Freezing one spin at a time: a lower bound for an acyclic C₁₄H₁₆ dianion in the Hubbard model

The neutral parent is C₁₄H₁₆, with the SMILES C=CC(=C)C(=C)C=CC=C(C=C)C=C. Its 14 carbons, numbered in that order, have one π orbital each, and the 13 bonds are 1–2–3–4, 5–6, 7–8–9–10–11–12, 13–14, 3–5, 5–7 and 10–13. The Hamiltonian is H = −t Σ hᵢⱼ + U Σ nᵢ↑nᵢ↓, where hᵢⱼ = Σσ (c†ᵢσ cⱼσ + h.c.) hops along a bond. Here t = 1 and U = 3, so energies are in units of t.

We bound E₀, the lowest energy of this finite lattice model with 16 π electrons, from below using only 14×14 matrices.

Bounds are rounded outwards (lower ones down, upper ones up), unless marked “about”. Gaps and percentages come from the printed numbers.

The Hückel levels are ±2.144, ±1.985, ±1.436, ±1 (twice), ±0.565 and ±0.290, so 16 free electrons close a shell below a gap of 0.275. Minimizing the one-body part and the interaction separately gives about −10.26. From above, the best determinant found, which breaks spin symmetry with |n↑ − n↓| up to 0.74, gives −3.081 and a matrix-product state of bond dimension 200 gives E₀ ≤ −4.654, a correlation energy of 1.573.

Every multiplet has a state with eight electrons of each spin. Write H = H↑ + H↓, where H↑ has the up spins' one-body terms and half of the interaction. The down electrons don't move in H↑ (a Falicov–Kimball model), so its minimum is found by freezing them on eight atoms, raising those by 1.5, and filling the lowest eight levels. H↓ has the same minimum. There are 3,003 patterns, in 1,839 symmetry classes, and all were bounded in interval arithmetic in 0.2 s. These are the lowest eight and the highest two. A bond is cut if just one of its ends holds a frozen electron.

frozen on | equivalent patterns | bonds cut | moving electrons there | energy ≥
{2, 3, 4, 5, 8, 10, 11, 13} | 1 | 8 | 2.93 | −2.8769
{2, 3, 4, 5, 8, 9, 11, 13} | 1 | 9 | 2.99 | −2.8395
{1, 2, 3, 4, 5, 8, 11, 13} | 1 | 8 | 3.03 | −2.8330
{2, 3, 4, 5, 9, 10, 11, 13} | 1 | 6 | 2.93 | −2.8294
{1, 2, 3, 5, 7, 9, 11, 13} | 1 | 9 | 2.97 | −2.8228
{2, 3, 4, 5, 7, 8, 11, 13} | 1 | 7 | 2.96 | −2.8174
{2, 3, 5, 7, 8, 9, 11, 13} | 1 | 8 | 2.92 | −2.8064
{1, 2, 3, 5, 8, 10, 11, 13} | 1 | 8 | 2.99 | −2.8019
{3, 4, 5, 6, 11, 12, 13, 14} | 1 | 4 | 3.56 | −1.9189
{1, 4, 6, 7, 8, 9, 12, 14} | 1 | 7 | 3.48 | −1.9045

With {2, 3, 4, 5, 8, 10, 11, 13} frozen, the filled levels are −1.312, −1.002, −0.648, −0.500 (twice), −0.117, 0.289 and 0.912, and the next is 1.718. Before rounding, the filled levels add up to the table's first energy, so E₀ ≥ 2×(−2.8769) = −5.7538. That closes 80% of the distance from −10.26 to the upper bound and leaves 70% of the correlation energy.

Nothing yet makes the frozen and the moving electrons share one density, as the two spins do at Sᶻ = 0 in any multiplet. Adding Σ wᵢ(nᵢ↑ − nᵢ↓) to H↑ and subtracting it from H↓ leaves H unchanged, and keeps the halves mirror images. A moving electron now pays wᵢ and a frozen one −wᵢ. The table gives mean densities per spin and atom for the pattern above, each rounded on its own, and tuned values of w, with w₁ = 0.

equivalent atoms | frozen | moving | trial state | w
1 | 0 | 0.84 | 0.51 | 0
2 | 1 | 0.27 | 0.51 | −0.07
3 | 1 | 0.53 | 0.53 | −0.09
4 | 1 | 0.29 | 0.54 | 0.02
5 | 1 | 0.30 | 0.59 | −0.09
6 | 0 | 0.87 | 0.62 | 0.05
7 | 0 | 0.81 | 0.62 | −0.01
8 | 1 | 0.29 | 0.58 | −0.06
9 | 0 | 0.81 | 0.60 | −0.03
10 | 1 | 0.55 | 0.62 | −0.07
11, 13 | 1 | 0.35 | 0.56 | −0.08
12, 14 | 0 | 0.87 | 0.58 | 0

lowest patterns now | bonds cut | filled levels' sum ≥ | Σw over the pattern | energy ≥
{1, 3, 4, 5, 6, 8, 11, 13} | 9 | −2.9274 | −0.33 | −2.5974
{1, 2, 4, 5, 6, 8, 11, 13} | 10 | −2.9057 | −0.31 | −2.5957
{3, 6, 7, 8, 9, 10, 12, 14} | 9 | −2.8041 | −0.21 | −2.5941
{3, 6, 7, 9, 10, 11, 12, 14} | 9 | −2.8219 | −0.23 | −2.5919
{1, 2, 3, 5, 6, 8, 11, 13} | 8 | −3.0112 | −0.42 | −2.5912
{1, 2, 3, 4, 5, 8, 11, 13} | 8 | −3.0389 | −0.45 | −2.5889

So E₀ ≥ 2×(−2.5974) = −5.1948, and the gap shrinks by 51%, to 34% of the correlation energy. For other U and electron numbers N the same steps give:

U | N | a lowest pattern at w = 0 | bonds cut | E₀ ≥ | with tuned w | E₀ ≤ (determinant)
−4 | 16 | {1, 3, 6, 7, 9, 10, 12, 14} | 12 | −40.366 | −40.112 | −37.709
0.5 | 16 | {1, 2, 3, 4, 5, 8, 11, 13} | 8 | −14.249 | −14.045 | −13.942
2 | 16 | {1, 2, 3, 4, 5, 8, 11, 13} | 8 | −8.841 | −8.403 | −7.115
4 | 16 | {2, 3, 4, 5, 8, 10, 11, 13} | 8 | −2.943 | −2.278 | 0.317
8 | 16 | {2, 3, 4, 5, 9, 10, 11, 13} | 6 | 6.804 | 7.649 | 10.734
16 | 16 | {2, 3, 4, 5, 9, 10, 11, 13} | 6 | 23.872 | 24.687 | 27.676
3 | 14 | {1, 3, 6, 7, 9, 11, 13} | 13 | −10.012 | −10.012 | −7.631
3 | 18 | {2, 3, 5, 7, 8, 9, 10, 11, 13} | 5 | −0.736 | 0.032 | 2.046